Weighted Anderson clusters for a spin-(5/2, ½, ½, ½) Heisenberg strip with four sites, one square and one pendant spin per cell

Each cell n ∈ ℤ has spins aₙ, bₙ, cₙ and dₙ of lengths 5/2, ½, ½ and ½ (ħ = 1), and

H = Σₙ [aₙ·bₙ + bₙ·aₙ₊₁ + aₙ·cₙ + cₙ·aₙ₊₁ + cₙ·dₙ].

Bound the ground-state energy per cell, e, by sharing each coupling among its copies in a finite cluster, equally and then optimally.

Gaps and percentage ranges come from the printed, rounded bounds, and the ranges are rounded outwards (lower ends down, upper ends up).

If the translates of K add up to H, then e is at least K's lowest level. All bounds are verified and rounded outwards. On the consecutive sites a₁, b₁, c₁, d₁, a₂, b₂ (written a₁…b₂), equal shares give

K = (1/2) (a₁·b₁ + a₂·b₂) + b₁·a₂ + a₁·c₁ + c₁·a₂ + c₁·d₁.

The lowest sectors of K begin at −4.984 for total spin 2 (16 multiplets), −5.866 for 3 (16), −6.3573 for 4 (15) and −4.959 for 5 (11). So e ≥ −6.358.

The lowest multiplet has ⟨a₁·b₁⟩ = −1.31 and ⟨a₂·b₂⟩ = −1.71. To first order, moving part of a positive coupling to a copy with a higher mean raises the level. Optimizing and rounding gives

K = a₁·b₁ + b₁·a₂ + a₁·c₁ + c₁·a₂ + c₁·d₁.

The lowest sectors of K begin at −4.75 for total spin 2, −5.75 for 3, −6.2462 for 4 and −6.2462 for 5. The lowest is a root of 64λ³ + 464λ² + 396λ − 33. So e ≥ −6.247. These shares leave b₂ out altogether. This cluster's −6.246 in the table below uses the shares before rounding.

Matrix-product states of bond dimension χ give e ≤ −5.885 (χ = 2), −6.158 (χ = 4) and −6.162 (χ = 8 to 48). For 10 of the 17 clusters tried, picked by their results, the table has the lower bound with equal shares, that level's total spin, and the bound with optimized shares. A gap is the distance to −6.162 as a fraction of |e| ≈ 6.162.

cluster | spins | states | equal shares | total spin | gap | optimized | gap | time
a₁…a₂ | 5 | 288 | −6.247 | 9/2 | 1.4% | −6.247 | 1.4% | 0.01 s
a₁…b₂ | 6 | 576 | −6.358 | 4 | 3.2% | −6.246 | 1.4% | 0.03 s
b₁…d₂ | 7 | 384 | −7.143 | 3/2 | 16% | −7.143 | 16% | 0.01 s
a₁…c₂ | 7 | 1152 | −6.468 | 7/2 | 5.0% | −6.246 | 1.4% | 0.06 s
c₁…a₃ | 7 | 1152 | −6.359 | 9/2 | 3.2% | −6.246 | 1.4% | 0.04 s
d₁…b₃ | 7 | 1152 | −6.358 | degenerate | 3.2% | −6.246 | 1.4% | 0.03 s
a₁…d₂ | 8 | 2304 | −6.458 | 4 | 4.8% | −6.246 | 1.4% | 0.08 s
a₁…a₃ | 9 | 13824 | −6.206 | 13/2 | 0.71% | −6.203 | 0.67% | 0.5 s
a₁…b₃ | 10 | 27648 | −6.279 | 6 | 1.9% | −6.202 | 0.65% | 1 s
b₁…d₃ | 11 | 18432 | −6.578 | 7/2 | 6.8% | −6.245 | 1.3% | 1 s

So −6.202 ≤ e ≤ −6.162. The lower bound comes from the row a₁…b₃, by a separate certificate that is not printed. The cluster b₁…d₂, which cuts a₁·b₁, a₁·c₁ on the left and b₂·a₃, c₂·a₃ on the right, leaves an optimized gap of 0.981, which is 12 times the 0.084 of a₁…c₂, which cuts b₀·a₁, c₀·a₁ on the left and b₂·a₃, c₂·a₃, c₂·d₂ on the right. On a₁…d₂ optimizing gains 0.212. With the rest kept equal, reweighting aₙ·bₙ alone recovers 48% of the unrounded gain; aₙ·cₙ alone, 15%; cₙ·dₙ alone, 5% (separate gains need not add up).

On a₁…b₃, the rounded shares below, listed from left to right, prove e ≥ −6.203. This cluster's −6.202 in the table above uses the shares before rounding. At the optimum, some state of the lowest level gives all copies of a term one mean. The means are uncertified.

term | copies' means at equal shares | new shares | common mean at the optimum | trial state
aₙ·bₙ | −1.41, −1.34, −1.73 | 0.46, 0.52, 0.02 | −1.485 | −1.479
bₙ·aₙ₊₁ | −1.56, −1.59 | 0.52, 0.48 | −1.493 | −1.479
aₙ·cₙ | −1.49, −1.44 | 0.46, 0.54 | −1.465 | −1.453
cₙ·aₙ₊₁ | −1.44, −1.46 | 0.51, 0.49 | −1.464 | −1.453
cₙ·dₙ | −0.29, −0.29 | 0.48, 0.52 | −0.295 | −0.298

The classical energy is −5.25, so fluctuations deepen it by 17.3 to 18.2%. Linear spin-wave theory gives −6.1494, above [−6.202, −6.162].

With coupling J on cₙ·dₙ, the cluster a₁…b₂ has these rounded best shares. The upper bounds use χ ≤ 16.

J | equal-share bound | shares of aₙ·bₙ | e ≥ | e ≤
0.25 | −6.167 | 1, 0 | −6.053 | −5.966
0.5 | −6.224 | 1, 0 | −6.112 | −6.025
1.5 | −6.515 | 1, 0 | −6.404 | −6.323
2 | −6.695 | 1, 0 | −6.584 | −6.507